Twelve spin-polarized fermions on Haldane's sphere at 2l = 22 with dipolar repulsion

N = 12 spin-polarized fermions share the 23 orbitals of one Landau level on a sphere, a finite shell with l = 11. That is the value 2l = 2 N − 2 of the composite-fermion liquid ν = 1/2 state. With n_m the number of pairs of angular momentum 2l − m (m odd), and Haldane's pseudopotentials V_m as coefficients,
H = 2.4704 n₁ + 0.3312 n₃ + 0.156 n₅ + 0.0993 n₇ + 0.073 n₉ + 0.0584 n₁₁ + 0.0495 n₁₃ + 0.0439 n₁₅ + 0.0403 n₁₇ + 0.038 n₁₉ + 0.0369 n₂₁.
These are the rounded values for 10/r³ in the n = 0 Landau level, with r the chord in magnetic lengths ℓ and radius √11. There is no neutralizing background. Bound the ground-state energy E.

Bounds are rounded outwards (lower ones down, upper ones up), and the certificate's constant down. Gaps come from the printed numbers, and the shares of the excess are rounded to sum to 100%.

The 11 numbers n_m ≥ 0 sum to 66. Spread evenly over the pair states they give 34.80, the mean energy of all 1,352,078 states. The occupations 11000011111100000011110 of the L_z orbitals give E ≤ 26.97. An unrestricted determinant (0.1 s) gives E ≤ 25.83. The best vector in 32,540 occupation states (3 s) gives E ≤ 22.28. Gaps to the best upper bound are given as shares of the 12.52 gained below that mean.

Minimizing ⟨H⟩ over mean n_m, under conditions that every state obeys, bounds E from below. The rank-k density multipole has the square G_k = 12 + 2 Σ R_k(m) n_m ≥ 0, where the 6j symbol in R_k(m) = 23(−1)^m{11 11 22−m; 11 11 k} makes it a polynomial in x = (22 − m)(23 − m)/264 − 1: R₁ = x, R₂ = (264 x² + x − 88)/175. The eleven holes form h_m = n_m − (1/23) w_m ≥ 0 pairs in a channel of w_m states, so n₁ ≥ 43/23, n₃ ≥ 39/23, n₅ ≥ 35/23 and so on.
With G₁ alone, the minimum 6.55 has n₇ = 66, where R₁ ≈ −0.091 and G₁ = 0. Dually, with rounded multipliers, every V_m ≥ 0.1101 + 0.1197 R₁, and Σ R_k n_m ≥ −6, so E ≥ 66·0.1101 − 6·0.1197 ≥ 6.54.
With G₁ and G₂ alone, the minimum 9.54 has n₃ = 242/37, n₅ ≈ 43.54 and n₂₁ = 605/38, where R₂ ≈ −0.209, −0.464, 0.977 and G₁ = G₂ = 0. Dually, again with rounded multipliers, every V_m ≥ 0.2034 + 0.4056 R₁ + 0.2415 R₂, so E ≥ 66·0.2034 − 6·0.6471 ≥ 9.54.
With G₁, …, G₃ alone, the minimum 11.85 has n₃ ≈ 26.83, n₅ ≈ 9.57, n₁₁ ≈ 1.28 and n₁₃ ≈ 28.32, where R₃ ≈ −0.455, −0.241, 0.443, 0.281 and G₁ = G₂ = G₃ = 0.
With G₁, …, G₄ alone, the minimum 13.83 has n₁ ≈ 0.884, n₃ ≈ 28.70, n₉ ≈ 10.16, n₁₁ ≈ 20.19 and n₂₁ ≈ 6.07, where R₄ ≈ −0.341, −0.220, 0.070, −0.283, 0.924 and G₁ = G₂ = G₃ = G₄ = 0.
Each row gives the bound, and the multipole that its minimum violates most, both from unrounded n_m.
conditions | E ≥ | gap | worst multipole | time
G_k, k ≤ 1 | 6.55 | 126% | G₂ = −53 | <1 ms
G_k, k ≤ 2 | 9.54 | 102% | G₃ = −45 | <1 ms
G_k, k ≤ 3 | 11.85 | 83% | G₄ = −20 | <1 ms
G_k, k ≤ 4 | 13.83 | 67% | G₁₁ = −18 | 1 ms
G_k, k ≤ 5 | 13.95 | 67% | G₁₁ = −11 | 1 ms
G_k, k ≤ 6 | 13.95 | 67% | G₁₁ = −11 | 1 ms
G_k, k ≤ 8 | 13.95 | 67% | G₁₁ = −11 | 2 ms
G_k, k ≤ 10 | 14.26 | 64% | G₁₁ = −17 | 2 ms
G_k, k ≤ 12 | 16.01 | 50% | G₁₃ = −3.6 | 4 ms
G_k, k ≤ 16 | 16.20 | 49% | all ≥ 0 | 7 ms
all G_k, holes | 16.23 | 48% | all ≥ 0 | 10 ms

A rounded certificate for the full linear program subtracts
0.87 G₁ + 0.826 G₂ + 0.49 G₃ + 0.16 G₄ + 0.06 G₉ + 0.163 G₁₀ + 0.256 G₁₁ + 0.196 G₁₂ + 0.051 G₁₃ + 0.044 h₁₅
from H, leaving the constant −36.8354 and pair energies ≥ 0.8031. So E ≥ 66·0.8031 − 36.8354 ≥ 16.16. The best trial state's excess of 6.12 over that sits, by unrounded values, in G₃ (22%), G₄ (15%), G₂ (14%), G₁₁ (12%), G₁₂ (11%) and G₁₀ (9%), with the other 17% in smaller terms. The unrounded certificate, which isn't printed, proves the stronger 16.23.

For cubic O, O†O + OO† has no three-body part, so it constrains the n_m too. Its positivity for O = a†a†a† (T1: 29 blocks up to 4×4, 50 ms) gives 19.15 (gap 25%). Adding O = a†a†a (T2: 33 blocks up to 11×11, 0.1 s) gives 21.06 (gap 9.7%). In all, 21.06 ≤ E ≤ 22.28, with the lower bound from the run with T2, whose own certificate isn't printed.

The mean n_m for m ≤ 19 at each optimum, and the structure factor from all the unrounded n_m (uncertified):
m | x | spread evenly | linear program | + T1, T2 | best trial
1 | 0.75 | 11.22 | 2.28 | 4.84 | 5.43
3 | 0.44 | 10.17 | 22.82 | 16.53 | 15.78
5 | 0.16 | 9.13 | 6.50 | 9.30 | 8.82
7 | −0.09 | 8.09 | 1.74 | 5.71 | 6.35
9 | −0.31 | 7.04 | 9.31 | 6.85 | 7.57
11 | −0.50 | 6.00 | 8.39 | 7.52 | 7.50
13 | −0.66 | 4.96 | 8.78 | 5.96 | 5.43
15 | −0.79 | 3.91 | 0.65 | 4.08 | 3.52
17 | −0.89 | 2.87 | 1.95 | 2.64 | 2.55
19 | −0.95 | 1.83 | 1.21 | 1.75 | 2.01
G_k/12 for k = 1, …, 12, linear program: 0, 0, 0, 0, 1.13, 2.92, 0.96, 0.73, 0, 0, 0, 0.
+ T1, T2: 0.00, 0.07, 0.18, 0.34, 1.27, 1.56, 0.92, 0.61, 0.41, 0.27, 0.20, 0.25.
Best trial: 0.03, 0.09, 0.23, 0.48, 1.01, 1.54, 0.90, 0.60, 0.41, 0.28, 0.24, 0.29.

Adding ⟨H⟩ ≤ 22.28 and extremizing each quantity proves that every ground state has 4.83 ≤ ⟨n₁⟩ ≤ 5.53, 14.59 ≤ ⟨n₃⟩ ≤ 17.22, 8.87 ≤ ⟨G₆⟩ ≤ 26.12 and G₁ ≤ 1.56. As L(L + 1) = 132 G₁, its angular momentum is L ≤ 13, out of a possible 66.